Rydberg blockade on an 8-site fragment of the body-centred cubic lattice, at detuning Δ = 0

Among 8 atoms, the blockaded pairs are 1–3, 1–4, 2–3, 2–4, 3–5, 3–6, 4–5, 4–6, 5–7, 5–8, 6–7, 6–8. No such pair may be doubly excited. In units of half the Rabi frequency, H = −Σ σˣᵢ − Δk on the allowed configurations, where k counts excited atoms and Δ = 0. Bound the lowest energy E₀.

Bounds, including those on Hψ/ψ, ⟨k⟩ and the cliques' levels, are rounded outwards (lower ones down, upper ones up). Widths come from the printed bounds.

Keeping the blockade only inside the cliques {1,3}, {2,4}, {5,8}, {6,7} enlarges the space, which can only lower the energy. Each clique is then a superatom whose drive grows as √size, with lowest level −√2 > −1.415, so E₀ ≥ −4×1.415 = −5.66.

Off-diagonal elements are ≤ 0, so E₀ ≥ min Hψ/ψ for any ψ > 0 (Barta). The N(k) configurations with k excitations leave at most F(k) atoms free to be excited. Take ψ = 0.71ᵏ. Then Hψ/ψ (last column) is lowest for an excited set that leaves the most free:
k | N | such a set | its free atoms | F | −k/0.71 − 0.71F ≥
0 | 1 | {} | {1…8} | 8 | −5.68
1 | 8 | {1} | {2,5,6,7,8} | 5 | −4.96
2 | 16 | {1,2} | {5,6,7,8} | 4 | −5.66
3 | 12 | {1,2,5} | {6} | 1 | −4.94
4 | 3 | {1,2,5,6} | {} | 0 | −5.64
So this ψ gives E₀ ≥ −5.68. From above, ψ = 0.7ᵏ weights the rows by N×0.49ᵏ ≈ 1, 3.92, 3.84, 1.41, 0.173. The unrounded weights give ⟨k⟩ ≥ 1.597, so E₀ ≤ −(2/0.7)⟨k⟩ ≤ −4.56.

Now let ψ be any function of k. Barta gives E₀ ≥ −5.3 if every ratio r(k) = ψ(k+1)/ψ(k) has F(k)r(k) ≤ 5.3 − k/r(k−1). Rounding each down:
  r(0) = 5.3/8 → 0.662
  r(1) = (5.3 − 1/0.662)/5 → 0.757
  r(2) = (5.3 − 2/0.757)/4 → 0.664
  r(3) = (5.3 − 3/0.664)/1 → 0.781
and finally 5.3 − 4/0.781 ≈ 0.18 ≥ 0. This is a tridiagonal eigenproblem with squared off-diagonals (k+1)F(k) = 8, 10, 12, 4. Rayleigh's upper bound replaces F(k) by its mean (k+1)N(k+1)/N(k), giving 8, 2²×16/8 ≈ 8.00, 3²×12/16 ≈ 6.75, 4²×3/12 ≈ 4.00.

Barta's and Rayleigh's bounds, each optimized separately, with parameters counted after symmetry and widths relative to the 4.6907 that driving provably gains:
  ψ(k), from the two tridiagonal eigenvalues (4 parameters): [−5.2916, −4.6019], 15%
  a factor per excited atom (2 parameters): [−5.6569, −4.6411], 22%
  × a function of k (5 parameters): [−5.2455, −4.6573], 13%
  × a factor per free atom (7 parameters): [−4.7402, −4.6895], 1.1%
  × second-neighbour pair factors (9 parameters): [−4.6985, −4.6906], 0.17%
  eigenvector (all 40 configurations): [−4.6908, −4.6907]

Elsewhere ψ(k) gives [−1.74, −1.66] at Δ = −4, [−10.24, −9.75] at Δ = 2 and [−80.21, −80.19] at Δ = 20. For large Δ the ends approach −4Δ − 4/Δ and −4Δ − 4.00/Δ.